Exact dimer ground states of a spin-½ chain with two dimers per cell

Each cell n ∈ ℤ has spins aₙ, bₙ, cₙ and dₙ of length ½ (ħ = 1), in that order. With Tₙ = aₙ + bₙ and Uₙ = cₙ + dₙ,

H = D + λV, D = Σₙ [0.5 Tₙ² + 0.5 Uₙ²], V = Σₙ [cₙ·Tₙ + aₙ₊₁·Tₙ − aₙ₊₁·Uₙ + dₙ₊₁·Uₙ].

Singlets on these dimers have energy 0. Bracket the range −λ₋ ≤ λ ≤ λ₊ in which no state is lower.

Bounds are rounded outwards (lower ones down, upper ones up), but values after ≈ are rounded to the nearest. Percentages come from the printed bounds.

If C is a spin, or a sum of spins, outside a dimer of total spin T, and has length at most ℓ, then −r T²/2 ≤ C·T ≤ ℓ T²/2, with r = 1 for ℓ = ½ and ℓ + 1 otherwise, the triplet being the worst case. H ≥ 0 as long as each dimer's term in D pays for its terms in λV.

For λ > 0, the terms of V, grouped by dimer, obey (cₙ + aₙ₊₁)·Tₙ ≥ −2 Tₙ²/2 and dₙ₊₁·Uₙ − aₙ₊₁·Uₙ ≥ −(1 + 1/2) Uₙ²/2, so λ₊ ≥ 1/2. H is also the sum of the translates of

0.175 T₁² + 0.325 T₂² + 0.375 U₁² + 0.125 U₂² + λ[0.25 c₁·T₁ + 0.75 c₂·T₂ + 0.5 a₂·T₁ + 0.5 a₃·T₂ − 0.7 a₂·U₁ − 0.3 a₃·U₂ + d₂·U₁],

which on a₁…a₃ first turns negative at |λ| = 0.6214 for total spin ½, 0.7036 for 3/2, 0.9989 for 5/2 and 3.6297 for 7/2 (and no sooner for any other), so λ₊ ≥ 0.621.

Any state with ⟨λV⟩ < 0 wins once |λ| > ⟨D⟩/|⟨V⟩|. Trial states that gained little or nothing are left out. As a product state that repeats every two cells, couple c₁ + a₂ (spin 1) with b₁ to total spin ½, pointing down, so that, for example, ⟨b₁·c₁⟩ = −1/2, ⟨cᶻ₁⟩ = −1/3 and ⟨bᶻ₁⟩ = 1/6; likewise c₂ + a₃ with b₂, pointing up; point d₂ up and d₁ down. Per cell this has ⟨D⟩ = 31/18 and ⟨V⟩ = −37/18, so λ₊ ≤ 31/37 ≈ 0.8378. The best state of a finite run, with singlets elsewhere, gives λ₊ ≤ 0.8010 on a₁…d₂ (total spin 0), 0.7486 on a₁…b₃ (0) and 0.7233 on a₁…d₃ (0). Matrix-product states of bond dimension χ give λ₊ ≤ 1.5555/2.2150 ≤ 0.7023 (χ = 8), 1.4075/2.0456 ≤ 0.6881 (χ = 16) and 1.4049/2.0458 ≤ 0.6868 (χ = 32). The shares printed above for a₁…a₃ are rounded, so its optimized bound below is higher. Sharing each term among its copies in a cluster, equally or optimally, gives these lower bounds on λ₊:

best cluster tried of each length | equal shares | optimized | short of 0.6868 by | time
c₁…a₃ | 0.572 | 0.589 | 14% | 0.05 s
b₁…a₃ | 0.572 | 0.589 | 14% | 0.06 s
a₁…a₃ | 0.594 | 0.624 | 9.1% | 0.1 s
d₁…a₄ | 0.594 | 0.624 | 9.1% | 0.2 s
c₁…a₄ | 0.632 | 0.654 | 4.8% | 0.8 s
b₁…a₄ | 0.632 | 0.654 | 4.8% | 4 s

So 0.654 ≤ λ₊ ≤ 0.6868. The lower bound comes from the row c₁…a₄, and the upper from the state with χ = 32, by separate certificates that are not printed.

For λ < 0, the terms of −V, grouped by dimer, obey −(cₙ + aₙ₊₁)·Tₙ ≥ −Tₙ²/2 and aₙ₊₁·Uₙ − dₙ₊₁·Uₙ ≥ −(1 + 1/2) Uₙ²/2, so λ₋ ≥ 2/3.

As a product state that repeats every cell, couple c₁ + b₂ (spin 1) with a₂ to total spin ½, pointing up, so that, for example, ⟨c₁·a₂⟩ = −1/2, ⟨cᶻ₁⟩ = 1/3 and ⟨aᶻ₂⟩ = −1/6; point d₁ up. Per cell this has ⟨D⟩ = 7/6 and ⟨V⟩ = 37/36, so λ₋ ≤ 42/37 ≈ 1.1351. Finite runs give λ₋ ≤ 1.1044 on c₁…d₂ (total spin 1), 1.0071 on c₁…b₃ (0), 0.9728 on c₁…d₃ (0) and 0.9513 on c₁…b₄ (0). Clusters give these lower bounds on λ₋:

best cluster tried of each length | equal shares | optimized | short of 0.9513 by | time
c₁…a₃ | 0.794 | 0.832 | 13% | 0.04 s
a₁…d₂ | 0.585 | 0.868 | 8.8% | 0.05 s
a₁…a₃ | 0.733 | 0.889 | 6.5% | 0.09 s
a₁…b₃ | 0.708 | 0.893 | 6.1% | 0.2 s
c₁…a₄ | 0.833 | 0.898 | 5.6% | 0.9 s
a₁…d₃ | 0.689 | 0.909 | 4.4% | 4 s

So 0.909 ≤ λ₋ ≤ 0.9513. The lower bound comes from the row a₁…d₃, and the upper from the finite run c₁…b₄, by separate certificates that are not printed.